Model of an ion on sidebands of two modes with a Kerr term and a cross-Kerr term: sixth level of a sector

A doublet (σz = ±1, σ₊ = σ₋† = |↑⟩⟨↓|) couples to untruncated oscillators a and b. In units of a's quantum,
H = a†a + b†b + 1.5σz + 0.2a†²a² + 0.1a†a b†b + 0.2(a²σ₊ + a†²σ₋) + 0.2(b†σ₊ + bσ₋).
Enclose the sixth-lowest eigenvalue E among the states that H connects to |0,0,↓⟩ (no quanta in a, none in b).

Bounds are rounded outwards (lower ones down, upper ones up). Gaps and percentage errors come from the printed numbers.

a²σ₊ annihilates |0,0,↓⟩, and b†σ₊ and a†²σ₋ alternately generate |0,0,↓⟩, |0,1,↑⟩, |2,1,↓⟩, |2,2,↑⟩, |4,2,↓⟩, …. In this chain d(n) = ⟨n|H|n⟩ and β(n) = ⟨n−1|H|n⟩², counting sites from 0.
|2j,j,↓⟩: d(2j) = 2j + j − 1.5 + 0.2(2j)(2j−1) + 0.1j(2j) = j² + 2.6j − 1.5, β(2j) = 0.04(2j)(2j−1).
|2j,j+1,↑⟩: d(2j+1) = 2j + (j+1) + 1.5 + 0.2(2j)(2j−1) + 0.1(2j)(j+1) = j² + 2.8j + 2.5, β(2j+1) = 0.04(j+1).
Thus d = −1.5, 2.5, 2.1, 6.3, 7.7, 12.1, 15.3, 19.9, … and β = 0, 0.04, 0.08, 0.08, 0.48, 0.12, 1.2, 0.16, ….

For any weight q > 0, a link can lower the energy by at most qψ(n)² + (β/q)ψ(n−1)², by a completed square. So H ≥ diag R, with R(n) = d(n) − q(n) − β(n+1)/q(n+1) and q(0) = 0. For the tail, q(2j) = 0.5(2j) and q(2j+1) = 0.5(j+1) give
R(2j) = j² + 2.6j − 1.5 − 0.5(2j) − 0.08 = j² + 1.6j − 1.58,
R(2j+1) = j² + 2.8j + 2.5 − 0.5(j+1) − 0.08(2j+1) = j² + 2.14j + 1.92.
Beyond site 8, R(n) ≥ R(9) = 26.48 ≥ x = 11.786, so there the pivots of H − x, eliminated inwards by p(n) = d(n) − x − β(n+1)/p(n+1), are at least q(n). From q(9) = 2.5, rounding down:
p(8): 13.114 − 0.2/2.5 → 13.034
p(7): 8.114 − 2.24/13.034 → 7.942
p(6): 3.514 − 0.16/7.942 → 3.493
p(5): 0.314 − 1.2/3.493 → −0.03
p(4): −4.086 + 0.12/0.03 → −0.086
p(3): −5.486 + 0.48/0.086 → 0.095
p(2): −9.686 − 0.08/0.095 → −10.529
p(1): −9.286 + 0.08/10.529 → −9.279
p(0): −13.286 + 0.04/9.279 → −13.282
With five negative pivots, Sylvester's law of inertia allows at most five levels below x, so E ≥ 11.786.

Cutting the chain after site 8 can only raise each level (Ritz). At x = 11.788, rounding up:
p(8): 13.112 → 13.112
p(7): 8.112 − 2.24/13.112 → 7.942
p(6): 3.512 − 0.16/7.942 → 3.492
p(5): 0.312 − 1.2/3.492 → −0.031
p(4): −4.088 + 0.12/0.031 → −0.217
p(3): −5.488 + 0.48/0.217 → −3.276
p(2): −9.688 + 0.08/3.276 → −9.663
p(1): −9.288 + 0.08/9.663 → −9.279
p(0): −13.288 + 0.04/9.279 → −13.283
Six are negative, so E < 11.788.

Likewise, with more digits and enough sites to converge, for levels 1 to 7:
level | uncoupled | lower | upper
1 | −1.5 | −1.5101 | −1.5100
2 | 2.1 | 1.9410 | 1.9411
3 | 2.5 | 2.6494 | 2.6495
4 | 6.3 | 6.0296 | 6.0297
5 | 7.7 | 7.9611 | 7.9612
6 | 12.1 | 11.7864 | 11.7865
7 | 15.3 | 15.6044 | 15.6045
Levels 2 and 3 stay at least 0.708 apart.

Levels 5 to 7 have the mean spacing D ≈ 3.82. Each row is a separate certificate, whose pivots keep more digits than the worked ones.
last site kept | lower (pivots) | upper (chain cut there) | gap/D | time
5 | 11.73 | 12.13 | 0.10 | 4 ms
6 | 11.7811 | 11.7883 | 0.0019 | 4 ms
7 | 11.78640 | 11.78654 | 3.7e-5 | 6 ms
8 | 11.78649899 | 11.78649923 | 6.3e-8 | 4 ms
9 | 11.7864991929 | 11.7864991943 | 3.7e-10 | 5 ms

The uncertified eigenvector's largest weights are 90.4% on |4,3,↑⟩ and 8.9% on |6,3,↓⟩, with ⟨a†a⟩ ≈ 4.18, ⟨b†b⟩ ≈ 2.99 and ⟨σz⟩ ≈ 0.809. Second-order perturbation theory about site 5 gives 12.1 + 0.12/4.4 − 1.2/3.2 ≈ 11.752, which is too low by 0.90% of D.